Barta's bound for the XXZ model on a polyhedron of 16 triangles and 8 quadrilaterals

For 18 spins 1/2, H = Σ (−SᵢˣSⱼˣ − SᵢʸSⱼʸ − 0.5 SᵢᶻSⱼᶻ) over 40 bonds: the path 1–2–…–18, 1–15, 1–17, 1–18, 2–15, 2–17, 3–8, 3–12, 4–13, 4–15, 5–8, 5–10, 6–8, 6–10, 7–9, 7–10, 8–11, 9–11, 10–13, 12–17, 14–16, 14–17, 15–18, 16–18. Bound the lowest energy E with total Sᶻ = 0, and the step from E to the lowest energy with Sᶻ = 1.

Bounds are rounded outwards (lower ones down, upper ones up) unless marked “about”, and the stars' minima are rounded down. Errors and the step's range come from the printed bounds.

Every exchange element is −1/2, though the graph has odd loops, so E ≥ min Hψ/ψ for any ψ > 0 on the 48,620 configurations with 9 spins down. If a counts antiparallel bonds, ψ = 1 has Hψ/ψ = −5 − 0.25a. As a is at most 32 and averages 40×2×9×9/(18×17) = 360/17, −13 ≤ E ≤ −10.294.

Take ψ = tᵃ with t = 1.05. Exchanging an antiparallel bond's spins adds −½t^(the change in a) to the diagonal energy. The worst configuration at each a:
a | configurations | down spins of the worst | Hψ/ψ
32 | 22 | {1,2,4,7,8,10,12,14,16} | 3 − ½(4 + 20t⁻⁴ + 8t⁻⁶) ≥ −10.212
30 | 72 | {1,2,4,6,8,9,12,14,16} | 2.5 − ½(2t² + 2 + 8t⁻² + 14t⁻⁴ + 4t⁻⁶) ≥ −10.482
28 | 556 | {1,3,5,7,9,12,13,15,16} | 2 − ½(2t² + 4 + 16t⁻² + 5t⁻⁴ + t⁻⁶) ≥ −10.789
26 | 2880 | {1,3,4,6,9,10,12,15,16} | 1.5 − ½(2t² + 11 + 13t⁻²) ≥ −10.999
24 | 8928 | {1,4,6,7,8,11,12,14,15} | 1 − ½(6t² + 12 + 6t⁻²) ≥ −11.029
22 | 14,096 | {1,2,5,6,10,11,12,14,15} | 0.5 − ½(13t² + 5 + 4t⁻²) ≥ −10.981
20 | 12,128 | {1,2,4,5,9,10,11,14,15} | −½(3t⁴ + 12t² + 4 + t⁻²) ≥ −10.892
18 | 6552 | {1,2,4,7,9,10,13,14,15} | −0.5 − ½(t⁶ + 4t⁴ + 13t²) ≥ −10.768
16 | 2470 | {1…5,8,9,11,15} | −1 − ½(2t⁶ + 6t⁴ + 8t²) ≥ −10.397
14 | 600 | {1…8,15} | −1.5 − ½(4t⁶ + 6t⁴ + 4t²) ≥ −10.032
12 | 192 | {1,2,3,5…10} | −2 − ½(t⁶ + 5t⁴ + 6t²) ≥ −9.017
10 | 104 | {3,4,5,6,8,10,11,12,13} | −2.5 − ½(2t⁸ + 2t⁶ + 6t²) ≥ −8.626
8 | 12 | {2,3,5…11} | −3 − ½(t⁸ + 4t⁴ + 3t²) ≥ −7.824
6 | 8 | {3…11} | −3.5 − ½(2t⁶ + 2t⁴ + 2t²) ≥ −7.159
So E ≥ −11.029. Raising t worsens the row a = 24, and lowering it a = 26. Numerically, those values of a hold 28% and 11% of the true state's weight.

For comparison, a star of d bonds with Sᶻ = m has its lowest level at −Δ/4 − ½√((d+1)²/4 + (Δ² − 1)m²) if |m| ≤ (d − 1)/2, where Δ = −0.5 is the zz coupling. Its polarized states, at Δd/4, lie higher. H is half the sum of the stars of 4 and 6 bonds around every site, with the minima 0.125 − ½√(2.5² − 0.75×0.5²) and 0.125 − ½√(3.5² − 0.75×0.5²), so E ≥ ½(−14×1.107 − 4×1.612) = −10.973.

The eigenvector certifies −10.50013 ≤ E ≤ −10.50012. Barta's and Rayleigh's bounds, each optimized, with parameters counted after symmetry and errors relative to that upper end:
  tᵃ (1 parameter, 0.1 s): −11.026 (5.0%) and −10.428 (0.69%)
  a factor per bond (8 parameters, 0.2 s): −10.933 (4.1%) and −10.439 (0.58%)
  + pairs at distance 2 (20 parameters, 0.5 s): −10.607 (1.0%) and −10.49941 (0.0068%)
  + all pairs (30 parameters, 0.8 s): −10.559 (0.56%) and −10.49980 (0.0030%)
Rayleigh's best t is about 1.067, and at its unrounded value Barta's bound is about −11.2.

With 8 spins down, such functions give [−10.503, −10.43095]. So by them alone the step lies between −10.503 + 10.4998 = −0.0032 and −10.43095 + 10.559 = 0.12805, which doesn't even show its sign. That sector's eigenvector certifies [−10.43132, −10.43131], and the two eigenvectors narrow the difference to [0.0688, 0.06882].